⁵²V in the f7/2–p3/2 shell model with a Gaussian force, spin 2

⁵²V is modelled as three protons and nine neutrons outside an inert ⁴⁰Ca core, in the finite basis of the orbits 0f7/2 and 1p3/2 at ε = 0 and 2.1 MeV. They interact only through the force v exp(−r₁₂²/(0.6 b)²), for oscillator orbitals of length b, with v = −72, −48, 0 and 0 MeV in triplet-even, singlet-even, triplet-odd and singlet-odd states. Bound E, the lowest of the 431 levels with spin I = 2.

Bounds are rounded outwards (lower ones down, upper ones up). Gaps come from the printed numbers, and each set of other percentages is rounded to sum to 100%, counting any unlisted rest.

Diagonal elements of the interaction V, in MeV:
f7/2–f7/2, J = 0…7: −1.41, −1.14, −0.40, −0.63, −0.21, −0.63, −0.13, −1.36
f7/2–p3/2, J = 2…5: −0.58, −0.66, −0.13, −1.27 (T = 0) and −0.58, −0.03, −0.20, 0 (T = 1)
p3/2–p3/2, J = 0…3: −1.04, −0.96, −0.28, −1.24
Between J = 0 pairs in f7/2, p3/2, V ≈ [−1.41, −0.52; −0.52, −1.04].

Average over all determinants of protons (f7/2)³, neutrons (f7/2)⁸ (p3/2)¹. Pair counts times means of the unrounded V, isospin 0 then 1, are 13.5·(−0.9767) + 41.5·(−0.2489) for f7/2–f7/2 and 1.5·(−0.7057) + 9.5·(−0.1525) for f7/2–p3/2. With Σε = 2.1, this centroid, taken without regard to spin, is −23.92.

H is the sum over 66 pairs of V + (ε₁ + ε₂)/11, whose lowest eigenvalues, with their (J, T), are at least −1.674 (0, 1), −1.408 (5, 0), −1.381 (1, 0) and −1.360 (7, 0). So E ≥ 66·(−1.674) ≥ −110.49. By Yang's bound one pair state holds at most 12·14/(2·24) = 7/2 pairs, so filling the multiplets gives E ≥ (21/2)·(−1.674) + (77/2)·(−1.408) + (21/2)·(−1.381) + (13/2)·(−1.360) ≥ −95.13.

Minimizing ⟨H⟩ over two-body density matrices that obey necessary conditions gives a lower bound. Coupled to good angular momentum, the matrix has 30 entries, with ⟨I²⟩ = 6 (which fixes the spin only on average) and ⟨T²⟩ ≥ 12. D, Q and G require ⟨O†O⟩ ≥ 0 for O = aa, a†a† and a†a, and T1 and T2 require ⟨O†O + OO†⟩ ≥ 0 for a†a†a† and a†a†a, in blocks labelled by the rank and isospin of O. Where a row's optimum clearly violates a block not yet imposed, one is named. The last row gives up isospin averaging, to fix exactly Z = 3 valence protons.
conditions | blocks, largest size | E ≥ | gap | violated eigenvalue | time
D | 12, 3 | −77.32 | 4105% | G(1, 0): −5.4 | 20 ms
DQ | 24, 3 | −77.28 | 4102% | G(1, 0): −5.0 | 30 ms
DG | 28, 4 | −31.96 | 533% | Q(5, 0): −0.18 | 40 ms
DQG | 40, 4 | −30.58 | 424% | T2(9/2, 1/2): −0.22 | 50 ms
+T1 | 58, 12 | −28.82 | 286% | T2(1/2, 1/2): −0.086 | 0.1 s
+T2 | 79, 34 | −27.95 | 217% | – | 0.3 s
+sharp Z | 86, 68 | −26.30 | 87% | – | 2 s
From above, diagonalization (3,898 states, 1 s) gives −25.19. So −26.30 ≤ E ≤ −25.19 MeV, with the lower bound from the +sharp Z row, whose own certificate isn't printed. Gaps to that upper bound are shares of 1.27 MeV, the trial state's gain below the centroid.

In the trial state, the DQG certificate's squares make up its gap of 5.39 MeV (G 63%, D 20%, Q 17%). Of its 16 G blocks, these matter most. Listed, from unrounded values, are the lowest eigenvalue at the DQ optimum, the MeV lost if the block is dropped, its squares' value in the trial state, and the main transitions in its leading square.
block | eigenvalue | loss | value | transitions
(3, 0) | −5.00 | 2.0 | 0.36 | 52% f7/2→f7/2, 42% p3/2→p3/2, 6% p3/2→f7/2
(5, 0) | −2.74 | 1.4 | 0.46 | 58% p3/2→f7/2, 33% f7/2→f7/2, 9% f7/2→p3/2
(2, 0) | −2.74 | 0.53 | 0.33 | 68% p3/2→f7/2, 15% f7/2→f7/2, 12% f7/2→p3/2
(1, 0) | −5.00 | 0.29 | 0.19 | 99% p3/2→p3/2
(1, 1) | −1.40 | 0.22 | 0.75 | 58% f7/2→f7/2, 42% p3/2→p3/2
(7, 0) | −1.41 | 0.16 | 0.27 | 100% f7/2→f7/2
(2, 1) | −0.58 | 0.14 | 0.66 | 48% p3/2→f7/2, 21% f7/2→f7/2, 21% p3/2→p3/2
(4, 0) | −2.74 | 0.13 | 0.09 | 83% p3/2→f7/2, 14% f7/2→p3/2

The orbits' occupations (uncertified), and the number of pairs in the fullest J = 0 isotriplet:
optimum | f7/2 | p3/2 | pairs
DQ | 8.00 | 4.00 | 37.29
DQG | 9.42 | 2.58 | 3.09
+T1 | 10.55 | 1.45 | 2.91
+T2 | 10.95 | 1.05 | 2.43
diagonalization | 10.89 | 1.11 | 1.95

The lowest level of each of these spins, with the same H, has these two lower bounds and upper bound:
I | DQG | +T2, proton number fixed exactly | E ≤
0 | −30.64 | −26.37 | −23.78
1 | −30.62 | −26.36 | −24.80
2 | −30.58 | −26.30 | −25.19
3 | −30.51 | −26.21 | −25.14
4 | −30.43 | −26.06 | −25.16
5 | −30.31 | −25.86 | −25.27
6 | −30.15 | −25.60 | −24.37
These figures can't order I = 0, 1, 2, 3, 4 or 6 against I = 5.